The 6fδ level of SiH¹⁴⁺ at R = 0.8 bohr

An electron in ℝ³ has H = −½Δ − 14/r_A − 1/r_B in atomic units, with A and B fixed 0.8 apart. In ξ = (r_A+r_B)/0.8 and η = (r_B−r_A)/0.8, 6fδ has axial angular momentum m = 2, 2 nodes in ξ and one node in η. We enclose the 6fδ eigenvalue E.

Bounds are rounded outwards (lower ones down, upper ones up). Gaps and percentages come from the printed numbers, unless stated otherwise.

At R = 0 the level is the 6f state of charge 15, at −25/8. 5dδ and 6fδ never cross, so at large R they end at −98/25 (n = 5 on A) and −49/18 (n = 6 on A), 6fδ with parabolic numbers n₁ = 2, n₂ = 1. The united-atom series −25/8 estimates −3.125, without proof.

With E = −(25/8)p², 2r_Ar_B(H−E) splits into
X = −∂(ξ²−1)∂ + 4/(ξ²−1) + p²(ξ²−1) − 12ξ on ξ > 1 and Y = −∂(1−η²)∂ + 4/(1−η²) + p²(1−η²) − 10.4η on |η| < 1.
Let α be X's third eigenvalue, and β Y's second. Both grow with p, and they cancel at the p of 6fδ. So any p and λ with α ≥ λ ≥ −β prove E ≥ −(25/8)p², and the reverse inequalities prove the reverse.

For a lower bound take p = 1.1 and λ = −10, and put ν = 12/2p = 60/11 and x = 2.2(ξ−1). Expand in Laguerre functions, f = x e^(−x/2) Σ cₖLₖ⁽²⁾(x), whose squared norms go as the binomials C(k+2,2). X is the diagonal 4.4(k+3/2) − ν(ν−1) − 12, plus D†D with D = x d/dx + x/2 − 49/11, minus 4.4/(x+4.4). D†D is a sum of squares that link neighbouring k. The last term is −1 plus more squares, since f²x/(x+4.4) is the minimum of (f−d)² + xd²/4.4 over a second series d with coefficients dₖ. Dropping the squares that reach k ≥ 5 can only lower X + 10. It leaves a diagonal tail ≥ 1.30 and this form, exact in the proof and rounded here:
−20.70c₀² − 48.89c₁² − 71.39c₂² − 74.98c₃² − 46.46c₄² + (3.455c₀ + 3c₁)² + 3(2.455c₁ + 4c₂)² + 6(1.455c₂ + 5c₃)² + 10(0.4545c₃ + 6c₄)² + (c₀ − d₀)² + 3(c₁ − d₁)² + 6(c₂ − d₂)² + 10(c₃ − d₃)² + 15(c₄ − d₄)² + 0.6818(d₀ − d₁)² + 2.727(d₁ − d₂)² + 6.818(d₂ − d₃)² + 13.64(d₃ − d₄)².
Gaussian elimination, here and below on the exact form, gives the pivots 1.68 (d₀), −8.36 (c₀), 6.15 (d₁), −7.96 (c₁), 14.6 (d₂), 94.8 (c₂), 27.0 (d₃), 64.9 (c₃), 21.5 (d₄), 309 (c₄). Each negative one counts an eigenvalue under λ, and with 2 negative pivots, α ≥ −10.

On series Σ (2l+1)uₗPₗ⁽²⁾(η) of associated Legendre functions, Y − 10 has the form Σ C(l+2,4)[(2l+1)(l²+l−20.4)uₗ² + 10.4(l+3)(uₗ−uₗ₊₁)² + 1.21(l+3)(l+4)(uₗ−uₗ₊₂)²/(2l+3)]. Dropping the squares that reach l ≥ 7 leaves a tail ≥ 35.6 and this symmetric 5×5 band matrix:
l | diagonal | to l+1 | to l+2 | pivot
2 | −14.81 | −52 | −5.186 | −14.8
3 | 98.23 | −312 | −28.23 | 281
4 | 1448 | −1092 | −92.4 | 1142
5 | 7728 | −2912 | – | 6624
6 | 22660 | – | – | 21292
With one negative pivot, β ≥ 10 and E ≥ −(25/8)(1.1)² ≥ −3.79.

For an upper bound keep every square, but set the coefficients with k ≥ 5 or l ≥ 7 to zero, which can only raise α and β. At p = 0.995, λ = −12.5 and ν = 1200/199, X + 12.5 gives
−24.86c₀² − 62.65c₁² − 101.4c₂² − 129.2c₃² − 134.1c₄² + (4.030c₀ + 3c₁)² + 3(3.030c₁ + 4c₂)² + 6(2.030c₂ + 5c₃)² + 10(1.030c₃ + 6c₄)² + 15(0.03015c₄)² + (c₀ − d₀)² + 3(c₁ − d₁)² + 6(c₂ − d₂)² + 10(c₃ − d₃)² + 15(c₄ − d₄)² + 0.7538(d₀ − d₁)² + 3.015(d₁ − d₂)² + 7.538(d₂ − d₃)² + 15.08(d₃ − d₄)² + 26.38d₄²,
with pivots 1.75 (d₀), −8.19 (c₀), 6.47 (d₁), −7.30 (c₁), 15.5 (d₂), 145 (c₂), 28.6 (d₃), 14.1 (c₃), 47.5 (d₄), −30.6 (c₄), so α < −12.5. Y − 12.5 gives Σ C(l+2,4)[(2l+1)(l²+l−22.9)uₗ² + 10.4(l+3)(uₗ−uₗ₊₁)² + 0.990025(l+3)(l+4)(uₗ−uₗ₊₂)²/(2l+3)]:
l | diagonal | to l+1 | to l+2 | pivot
2 | −28.26 | −52 | −4.243 | −28.3
3 | 5.601 | −312 | −23.10 | 101
4 | 1092 | −1092 | −75.60 | 179
5 | 6953 | −2912 | – | −568
6 | 27336 | – | – | 47669
With 2 negative pivots, β < 12.5 and E < −3.09.

Keeping N Laguerre and L Legendre terms, and tuning p, gives these bounds on E. The spreads are the distances between the two bounds on α, and on β, at the true p.
N | L | α spread | β spread | lower | upper | gap/(−E) | time
0 | 0 | – | – | −7.77 | none | – | 6 ms
4 | 3 | 9 | 3 | −4.13 | −2.99 | 37% | 10 ms
5 | 5 | 5 | 0.02 | −3.46 | −3.10 | 12% | 9 ms
6 | 5 | 0.8 | 0.02 | −3.161 | −3.106 | 1.8% | 10 ms
8 | 5 | 4×10⁻⁹ | 0.02 | −3.1084 | −3.1061 | 0.074% | 8 ms
8 | 7 | 4×10⁻⁹ | 8×10⁻⁶ | −3.10624867 | −3.10624770 | 3.1×10⁻⁵% | 10 ms
8 | 9 | 4×10⁻⁹ | 7×10⁻¹⁰ | −3.10624771962 | −3.10624771909 | 1.7×10⁻⁸% | 9 ms
The first row, with no squares, solves 14p + 6/p − 36/p² = 11.4. With long cuts but one whole group of squares omitted, the bound is −4.95 without D†D (59% too low), −4.85 without 10.4(1−η) (56% too low), −3.203 without p²(1−η²) (3.1% too low) and −3.167 without the differences of the dₖ (2.0% too low). The estimate −3.125 was 0.60% too low.

Uncertified, the eigenfunctions of X and Y for 6fδ have ⟨ξ⟩ = 4.045, ⟨ξ²⟩ = 25.30, ⟨η⟩ = 0.079 and ⟨η²⟩ = 0.268. So ⟨1/r_A⟩ = (5/2)(4.045 + 0.079)/(25.30 − 0.268) = 0.412, ⟨1/r_B⟩ = (5/2)(4.045 − 0.079)/(25.30 − 0.268) = 0.396. Their unrounded values give ⟨−½Δ⟩ = 3.06 and, by the virial theorem, dE/dR = 0.064.

Stretching SiH¹⁴⁺ in 6fδ, cuts that reach a gap of 0.01% before rounding give:
R | p | N | L | E
0.4 | 0.50 | 11 | 5 | [−3.1230, −3.1229]
0.8 | 1.0 | 7 | 6 | [−3.1064, −3.1062]
1.2 | 1.5 | 5 | 7 | [−3.0762, −3.0761]
2 | 2.5 | 5 | 8 | [−3.0141, −3.0138]
3 | 3.6 | 5 | 10 | [−2.9558, −2.9557]
6 | 7.2 | 5 | 13 | [−2.8642, −2.8641]